Two bosons on a ring with two barriers

Two bosons (ħ = m = 1) move in the continuum on a ring of circumference 4, with −2 ≤ x ≤ 2, in the potential v(x) = 0.5χ[−1.25, −0.75] + 2χ[0.75, 1.25], where χ is 1 on its interval and 0 elsewhere. They have the softened dipolar repulsion w(r) = 1/(r² + 1)^(3/2) along the chord r = (4/π)|sin(πΔx/4)|. E is the lowest level without flux. What does a flux Φ of half a quantum do?

Bounds, including those on w and one-particle levels, are rounded outwards (lower ones down, upper ones up). Tabulated gaps come from the printed numbers.

The lowest one-particle levels are:
Φ | orbital | free wavenumber | energy to first order in v | certified at least
0 | 1 | 0 | 0 + 0.313 | 0.243
0 | 2, 3 | ±(1/2)π | 1.234 + 0.313 ± 0.281 | 1.263, 1.799
½ | 1, 2 | ±(1/4)π | 0.308 + 0.313 ± 0.183 | 0.431, 0.693
Dropping w gives E ≥ 2 × 0.243 = 0.486, and w ≥ w(4/π) ≥ 0.235 raises that to 0.721.

A preliminary trial state gives E ≤ 0.98. Bazley's inequality w ≥ P[P(w + c)⁻¹P]⁻¹P − c holds for any projection P and shift c > 0. If P keeps the orbital products with energy under the cutoff 0.98 + c, all others stay at or above 0.98, and a finite matrix gives the bound. For the orbitals (1,1) alone, ⟨w⟩ ≈ 0.520 would become 1/0.6768 − 1 ≈ 0.478 at c = 1. The cutoff 1.98 keeps (1,1) and (1,2), where 1/(w + 1) ≈ [[0.677, 0], [0, 0.600]]. From unrounded entries and orbital energies, H becomes [[0.9638, 0], [0, 2.1722]], which gives 0.963. The final trial state's main configurations in the first eight orbitals have these uncertified weights.
orbitals | energy | in that matrix's lowest state | in the final trial state
(1,1) | 2 × 0.243 = 0.486 | 1.0000 | 0.9883
(2,2) | 2 × 1.263 = 2.526 | left out | 0.0081
(3,3) | 2 × 1.799 = 3.598 | left out | 0.0022
(1,3) | 0.243 + 1.799 = 2.042 | left out | 0.0014
all others | – | under 0.0005 | under 0.0005

Rayleigh–Ritz gives upper bounds, and gaps are relative to w's effect, 0.493.
c | cutoff | states | lower | upper | gap | time
1 | 1.98 | 2 | 0.963 | 1.006 | 8.7% | 20 ms
3 | 3.98 | 6 | 0.9782 | 0.9794 | 0.24% | 30 ms
10 | 10.98 | 15 | 0.978873 | 0.978947 | 0.015% | 30 ms
30 | 30.98 | 38 | 0.978887 | 0.978930 | 0.0087% | 30 ms
At the fixed cutoff 10.98, c = 0.5 gives 0.978595, c = 5 gives 0.978845, c = 10 gives 0.978873 and c = 11 gives only the omitted states' 10.98 − 11 = −0.02. Altogether 0.978887 ≤ E ≤ 0.978930. Even without w, the enclosures of the orbital energies would leave a gap of 3.9×10⁻⁵.

The same method encloses the other state.
state | bound without w | main orbitals and weight | lower | upper | minus E
lowest level at Φ = ½ | 0.862 | (1,1), 94% | 1.397174 | 1.397191 | [0.418244, 0.418304]
The flux raises the ground state by between 0.418244 and 0.418304.

Other repulsions give:
w | ground state at Φ = 0 | at Φ = ½ | shift
0.1/(r² + 1)^(3/2) | [0.53788, 0.53793] | [0.92010, 0.92012] | [0.38217, 0.38224]
0.25/(r² + 1)^(3/2) | [0.61438, 0.61443] | [1.00493, 1.00495] | [0.39050, 0.39057]
0.5/(r² + 1)^(3/2) | [0.73917, 0.73922] | [1.14158, 1.14161] | [0.40236, 0.40244]
1.5/(r² + 1)^(3/2) | [1.20632, 1.20637] | [1.63104, 1.63107] | [0.42467, 0.42475]